Which of these lower bounds are real? 9 electrons in 6 orbitals of the methylperoxyl radical with its O2–O3 bond stretched to 1.95 Å

The methylperoxyl radical (CH₃O₂, SMILES CO[O], with its heavy atoms numbered from the left), with its O2–O3 bond stretched from 1.30 to 1.95 Å. Its heavy atoms lie in the xy plane. We keep 9 electrons in 6 atom-centred combinations of ROHF/cc-pVDZ orbitals of the doublet, and freeze the other 16. They are 1 = sp(O2), 2 = p(O2→O3), 3 = p(O3→O2), 4 = pz(O2), 5 = p(O3), 6 = pz(O3).
H = Σ h_pq E_pq + ½ Σ (pq|rs) (E_pq E_rs − δ_qr E_ps), where E_pq = a†_p↑ a_q↑ + a†_p↓ a_q↓. It is defined by these rounded integrals, in millihartree, with h_pq = h_qp and (pq|rs) = (qp|rs) = (rs|pq). Any others are small, and are set to zero.
h11 = −4933, h22 = −4533, h33 = −4224, h44 = −4402, h55 = −4079, h66 = −4116, h12 = −249, h13 = −21, h15 = 7, h23 = −37, h25 = 8, h35 = 18, h46 = −3
(11|11) = 901, (11|22) = 746, (11|33) = 292, (11|44) = 746, (11|55) = 259, (11|66) = 259, (22|22) = 809, (22|33) = 329, (22|44) = 716, (22|55) = 285, (22|66) = 285, (33|33) = 793, (33|44) = 288, (33|55) = 713, (33|66) = 725, (44|44) = 790, (44|55) = 255, (44|66) = 257, (55|55) = 801, (55|66) = 733, (66|66) = 829
(12|12) = 117, (14|14) = 121, (23|23) = 7, (24|24) = 41, (35|35) = 42, (36|36) = 43, (56|56) = 41
(11|12) = −11, (11|13) = 4, (11|23) = −18, (11|25) = −4, (11|35) = −5, (11|46) = −3, (22|12) = 36, (22|13) = 5, (22|23) = −12, (33|12) = 46, (33|13) = −15, (33|23) = −8, (33|35) = −3, (33|46) = −3, (44|12) = 8, (44|13) = 4, (44|23) = −14, (44|46) = −4, (55|12) = 36, (55|13) = −15, (55|15) = 3, (55|23) = −11, (55|35) = −4, (55|46) = −4, (66|12) = 37, (66|13) = −15, (66|23) = −12, (66|35) = −3, (66|46) = −5
(12|13) = −7, (12|23) = 8, (14|24) = 12, (14|36) = 4, (24|36) = 3

Several shortcuts offer a lower bound on the lowest doublet level without proving a gap. The aim is to refute each with a trial state, or else to prove it properly. The exact low levels and their states were computed first, by diagonalization. No proof relies on them, but they were used to pose the problem, and help to choose where to start, which bounds to try or keep and when to stop. A ket such as |2u22du⟩ is the normalized, spin-adapted configuration with those occupations n1, n2, …, where u and d are single electrons that raise and lower the running spin by ½ (Condon–Shortley phases, creators in orbital order). Numbers are shown rounded, so 0.00 need not be exactly zero, and bounds are rounded outwards. Any number whose inputs aren't all shown comes from unrounded values, and a list of the lowest or largest may stop within a tie.

Setting up
E₁ ≤ E₂ ≤ … are the levels of H on the 70 doublet configurations of 9 electrons.
Measure energies from ⟨2u22du|H|2u22du⟩ = −22749.5. The mean field of |2u22du⟩, F_pq = h_pq + Σ_r n_r [(pq|rr) − ½(pr|rq)], has F11 = −871.5, F22 = −141.5, F33 = −550, F44 = −457.5, F55 = −269, F66 = −265, F12 = −73, F13 = −53, F15 = 8.5, F23 = −131 and F46 = −25.5.
The lowest diagonal energies:
  |2u22du⟩ at 0
  ⟨2ud22u|H|2ud22u⟩ = F55 − F33 + ½(55|55) − (33|55) + 1.5(23|23) + ½(35|35) = −269 + 550 + ½·801 − 713 + 1.5·7 + ½·42 = 0 (p(O3→O2) → p(O3))
  ⟨2ud2u2|H|2ud2u2⟩ = F66 − F33 + ½(66|66) − (33|66) + 1.5(23|23) + ½(36|36) = −265 + 550 + ½·829 − 725 + 1.5·7 + ½·43 = 6.5 (p(O3→O2) → pz(O3))
  |22ud2u⟩ at 7

A trial state for E₁
Let ψ be the normalized lowest state in a trial space of selected configurations, with the mean μ (an upper bound), the residual r = (H − μ)ψ and the variance σ² = |r|². Select |2u22du⟩, |22u2du⟩, |u222du⟩ and |2u22ud⟩. Their matrix's lower triangle:
  |2u22du⟩: 0
  |22u2du⟩: 137, 550.5
  |u222du⟩: 55, 52, 447
  |2u22ud⟩: −35.5, 0, 0, 41
Then μ = −49.08 and σ² = 3770. Here ψ = 0.91|2u22du⟩ + 0.36|2u22ud⟩ − 0.20|22u2du⟩ − 0.08|u222du⟩. The trial space holds the lowest configuration and the three that couple to it most. It was picked from eight simple trial spaces, favouring those for which the exact level shows that shortcuts fail. If the first level is E and the second is at least β > μ, then ⟨(H − E)(H − β)⟩ ≥ 0 gives Temple's bound E ≥ μ − σ²/(β − μ), whose last term is the loss.

The shortcuts (none of them proved, with Δ = H_ff − μ)
  (a) Temple's formula with the second Ritz value: β = 54.1 gives −49.1 − 3770/103.2 = −85.6
  (b) Temple's formula with the second diagonal energy: β = 0 gives −49.1 − 3768/49.1 = −125.8
  (c) Weinstein's μ − σ, as some level lies within σ of μ: −49.1 − √3770 = −110.5
  (d) Second order, doubled for safety, μ − 2 Σ r²/Δ: −49.1 − 2(49²/600 + 21²/461 + 23²/537 + …) = −63.5
  (e) The line through the lowest configuration's and ψ's variance and mean, at zero variance: −49.08·23950/(23950 − 3770) = −58.2

What could they have missed?
A configuration with coupling r that lies Δ higher should lower a state by the gain √(Δ²/4 + r²) − Δ/2. The gains for ψ add up to 7.2, as if its residual lay 3770/7.16 = 530 above μ, so any β much above 480 is suspect. But the residual can't warn of a state that ψ barely couples to. Each low configuration, less the gains from those above it:
  |2u22du⟩: 0 − 64 = −64, with 0.91 in ψ
  |2ud22u⟩: 0 − 190 = −190, with r = 1.8
  |2ud2u2⟩: 6.5 − 186.5 = −180, with r = 0
  |22ud2u⟩: 7 − 70 = −63, with r = 0
In fact the exact state has under 5% of its weight on ψ, and a large part on |2ud22u⟩, so give that configuration a trial state of its own.

A trial state for E₁
Select |2ud22u⟩. Then μ = 0.0 and σ² = 89200. Each addition cancels its share of σ², but brings new residuals.
Candidates to add:
  |22022u⟩ (p(O3→O2) → p(O2→O3)): r = −198, Δ = 537.5, gain 65, share 44%
  |2uu22d⟩: r = −37, Δ = 29, gain 25, share 2%
  |20222u⟩ (p(O2→O3) → p(O3→O2)): r = −192.3, Δ = 392.5, gain 78.5, share 41%
Add |20222u⟩, the best one of these for μ. Then μ = −78.5 and σ² = 43000. Instead, |22022u⟩ gives μ = −65.1, σ² = 42300; |2uu22d⟩ gives μ = −25.5, σ² = 62700.

Hence E₁ ≤ −78.5, which is below −63.5. So (d) and (e) are false.

To second order, E₁ ≈ −150. So try to prove E₁ < −85.6, which takes an upper bound on E₁.

Improving the trial state for E₁
Candidates to add:
  |22022u⟩: r = −0.93·198 + 0.38·7 = −181, Δ = 616, gain 49, share 76%
  |2uu22d⟩: r = −0.93·37 = −34, Δ = 108, gain 10, share 3%
  |u2d22u⟩: r = 0.93·65 − 0.38·11 = 56, Δ = 508, gain 6.1, share 7%
Add |22022u⟩, the best one of these for μ. Then μ = −128.37 and σ² = 8090. Instead, |2uu22d⟩ gives μ = −88.7, σ² = 39400; |u2d22u⟩ gives μ = −84.6, σ² = 37000.

Hence E₁ ≤ −128.3, which is below −125.8. So (a), (b) and (c) are false.

A lower bound on E₃
The bootstrap with a penalty was tried first, without success. Bounds on E₂, E₃, E₄ and E₅ were sought with four model spaces from a greedy search, and the one below was picked for a wide gap, favouring fewer states to follow. Gershgorin's theorem, with positive weights w, comes from a square (w_g c_f ± w_f c_g)² in the amplitudes of each two coupled configurations. Outside a chosen model space, it puts H above the diagonal matrix G_f = H_ff − R_f/w_f, with R_f = Σ |H_fg| w_g over the others outside. If the model space has m configurations, then by min-max level m + 1 is at least the lowest row G_f.
Take |2ud22u⟩ and |2ud2u2⟩ as the model space. Equal weights give:
  |2u22du⟩: 0 − (137 to |22u2du⟩ + 55 to |u222du⟩ + 36 to |2u22ud⟩ + 52 to 5 others) = −280
  |22ud2u⟩: 7 − (134 to |2u2d2u⟩ + 71 to |u22d2u⟩ + 37 to |22uu2d⟩ + 47 to 7 others) = −282
  |2u0222⟩: 95.5 − (140 to |20u222⟩ + 78.4 to |uud222⟩ + 74 to |u20222⟩ + 157 to 7 others) = −354
  |220u22⟩: 103.5 − (195 to |2udu22⟩ + 100.4 to |u2du22⟩ + 43 to |222u20⟩ + 90 to 8 others) = −325
The other 64 rows are at least −291. So E₃ ≥ −354. No weights can lift every row above a configuration's second-order energy, the lowest root of t = H_ff − Σ H_fg²/(H_gg − t), since each neighbour g needs w_g ≥ |H_fg| w_f/(H_gg − t). The lowest root, for |2u22du⟩, is t = 0 − 137²/(550.5 − t) − 36²/(41 − t) − 55²/(447 − t) − … = −53. The true limit for weights is −83 (computed), the lowest level outside the model space if every coupling is made negative. To reach a target t, start at w = 1 and keep raising each weight to the first whole number above R_f/(H_ff − t).
Take the target t = −105, which bisection finds to be the highest multiple of 5 that weights of up to 10 reach. 13 rows fall short, the worst needing 280/105 = 2.7 for |2u22du⟩, 289/112 = 2.6 for |22ud2u⟩ and 302/116.5 = 2.6 for |22udu2⟩. The weights settle at 9 for |2u22du⟩; 8 for |22ud2u⟩, |22udu2⟩ and |2u0222⟩; 7 for |22uu2d⟩; 2 to 6 for 26 more; 1 elsewhere. For example:
  |2u22du⟩: 0 − (137·3 to |22u2du⟩ + 35.5·6 to |2u22ud⟩ + 262.3 to 6 others)/9 = −98.5
  |22ud2u⟩: 7 − (134·3 to |2u2d2u⟩ + 37·7 to |22uu2d⟩ + 186 to 8 others)/8 = −99
So E₃ ≥ −105.

Trial states for E₁
The eigenvalues θ₁ ≤ θ₂ ≤ … of H in a trial space of selected configurations (Ritz values) bound the levels from above. Their unit vectors φ_k, with the largest coefficient positive, have residuals r_k = (H − θ_k)φ_k outside that space. Select |2ud22u⟩, |2ud2u2⟩, |20222u⟩ and |22022u⟩, and follow two states. Their matrix's lower triangle:
  |2ud22u⟩: 0
  |2ud2u2⟩: 0, 6.5
  |20222u⟩: −192.33, 0, 392.5
  |22022u⟩: −198, 0, 7, 537.5
Then θ = (−128.37, 6.5) and |r|² = (8090, 89300). Here φ₁ = 0.91|2ud22u⟩ + 0.33|20222u⟩ + 0.27|22022u⟩; φ₂ = 1.00|2ud2u2⟩. Lehmann's bound is Temple's for m states at once. If level m + 1 is at least β > θ_m, then levels 1 to m are at least the eigenvalues, in order, of the matrix L_kl = θ_k δ_kl − r_k·r_l/√((β − θ_k)(β − θ_l)). With β = −105, which isn't above θ₂, there's no bound yet.
The largest |r| are 199 on |2202u2⟩, 194 on |2022u2⟩ and 80 on |ud22u2⟩. Add all above 50, and then any whose new residuals are above it, which takes the trial space from four to nine configurations. Then θ = (−128.5, −128.4) and |r|² = (1430, 8090). With β = −105, L11 = −128.46 − 1430/23.5 = −189.3, L22 = −128.37 − 8090/23.37 = −475 and L12 = 0. Its eigenvalues give E₁ ≥ −475 and E₂ ≥ −190. From here, aim for a window of at most 20 on E₁.
The largest |r| are 48 on |02222u⟩, 47 on |ud222u⟩ and 36 on |u2d22u⟩. This step's goal is to bring the window on E₁ below 18.4. Of the cuts on |r| that were tried (30, 20 and 10), take the highest that meets the goal. Add all above 10, and then any whose new residuals are above it, which takes the trial space from nine to 24 configurations. Then θ = (−145.1, −135.7) and |r|² = (196, 201). With β = −105, L11 = −145.1 − 196/40.1 = −150.0, L22 = −135.7 − 201/30.7 = −142.25 and L12 = 0. Its eigenvalues give E₁ ≥ −150.0 and E₂ ≥ −142.3.

Result
So E₁ lies in [−150, −145.1], a window of 4.9.
  (a) −85.6: false, by at least 59
  (b) −125.8: false, by at least 19
  (c) −110.5: false, by at least 34
  (d) −63.5: false, by at least 81
  (e) −58.2: false, by at least 86
Diagonalization gives E₁ = −145.40 and E₂ = −136 (computed).